How much do the electrons of Po⁶⁸⁺ repel?

Po⁶⁸⁺ (sulfur-like polonium) has 16 electrons and a fixed nucleus, with H = Σᵢ(−½∇ᵢ² − 84/rᵢ) + W (continuum, nonrelativistic, atomic units), where W sums 1/rᵢⱼ over 120 pairs. Bound ⟨W⟩ and ⟨Σ1/rᵢ⟩ in an exact ground state, of energy E.

Bounds are rounded outwards (lower ones down, upper ones up). The gap and percentages come from the printed numbers.

The Hartree–Fock determinant [Ne] 3s² 3p⁴ ³P gives E ≤ −15226. So for any number t, a lower bound L on H + tW gives, in the ground state, t⟨W⟩ ≥ L − E ≥ L + 15226. Smearing the 16 electrons to Gaussians of width s lowers their repulsion, and their difference from a screening charge (charges q shaped like exp(−r²/a²)) has a positive Coulomb energy. Dropping that square gives Onsager's inequality W ≥ Σᵢu(rᵢ) − D, with u(r) = maxₛ[Σq erf(r/√(a² + s²))/r − 1/(√(2π)s)] and D = ΣΣqq′/√(π(a² + a′²)). That leaves independent electrons, whose lowest levels we add up. At t = 0, (q, a) = (1.9, 0.018), (6.7, 0.053), (7.3, 0.15) gives D ≤ 1266.77 (the unrounded sum of self-energies near 80.0, 338, 142 and cross terms near 257, 104, 347). At a few radii, with one term for each Gaussian and the smeared electron's self-energy last, adding the terms as rounded:

r | best s | u(r) | screened charge 84 − ru
0.01 | 0.012 | 92 + 138 + 55 − 33 = 252 | 81.5
0.02 | 0.015 | 73 + 131 + 54 − 27 = 231 | 79.4
0.05 | 0.025 | 37.2 + 103.5 + 52.3 − 16.0 = 177.0 | 75.2
0.1 | 0.045 | 18.9 + 64.2 + 46.2 − 8.9 = 120.4 | 72.0
0.2 | 0.088 | 9.5 + 33.3 + 32.7 − 4.5 = 71.0 | 69.8
0.5 | 0.24 | 3.79 + 13.35 + 14.42 − 1.66 = 29.90 | 69.1

Lower bounds on the filled levels of −½∇² − 84/r + u are 1s² −3292.07, 2s² −729.29, 2p⁶ −714.82, 3s² −300.61, 3p⁴ −294.88, so E ≥ −14112.38 − 1266.77 ≥ −15380. That gap, 154 or 1.0% of the upper bound's size, gets divided by t, so t can't be small, while a large t distorts the atom.

The ground state's kinetic energy is |E| (virial theorem), so rescaling it gives the sharper 2|E| − t⟨W⟩ ≤ 2√(|E||L|). As |E| − √(|E||L|) grows with |E| here, 15226 may stand for |E|. The table shows both versions.

t | L | ⟨W⟩, plain | ⟨W⟩, rescaled
−1 | −16464 | ≤ 1238 | ≤ 1214
−0.95 | −16409 | ≤ 1246 | ≤ 1222
−0.7 | −16132 | ≤ 1295 | ≤ 1276
−0.5 | −15914 | ≤ 1376 | ≤ 1361
−0.2 | −15591 | ≤ 1825 | ≤ 1815
0.5 | −14862 | ≥ 728 | ≥ 732
1 | −14362 | ≥ 864 | ≥ 876
1.5 | −13879 | ≥ 898 | ≥ 918
2 | −13414 | ≥ 906 | ≥ 934
3 | −12539 | ≥ 895 | ≥ 939
5 | −11041 | ≥ 837 | ≥ 904

At t = −1, the repulsion is gone, and L = −84²(2/2 + 8/8 + 6/18). Hence ⟨W⟩ ≤ 2(15226 − √(15226 × 16464))/(−1) ≤ 1214.

At t = 3, with u and D multiplied by 4, (q, a) = (2.1, 0.02), (6.7, 0.064), (7, 0.21) gives 4D ≤ 4069.36 (the unrounded sum of self-energies near 352, 1119, 372 and cross terms near 947, 315, 964) and, per electron, the lower bounds 1s² −2717.02, 2s² −355.24, 2p⁶ −310.98, 3s² −85.09, 3p⁴ −72.25, so H + tW ≥ −8469.58 − 4069.36 ≥ −12539. Hence ⟨W⟩ ≥ 2(15226 − √(15226 × 12539))/3 ≥ 939.

So 939 ≤ ⟨W⟩ ≤ 1214, around the determinant's 1195. The width is 23% of that value and 1.8 times the energy gap, and rescaling removed 17% of the plain interval. The virial theorem also gives 84⟨Σ1/rᵢ⟩ = ⟨W⟩ + 2|E|, so ⟨Σ1/rᵢ⟩ is between (939 + 30452)/84 ≥ 373.7 and (1214 + 30760)/84 ≤ 380.7. The determinant has 2 × 83.47 + 2 × 19.97 + 6 × 19.93 + 2 × 8.42 + 4 × 8.36 ≈ 376.7, subshell by subshell. The ratio of repulsion to nuclear attraction, ⟨W⟩/(⟨W⟩ + 2|E|), lies between 0.029 and 0.039.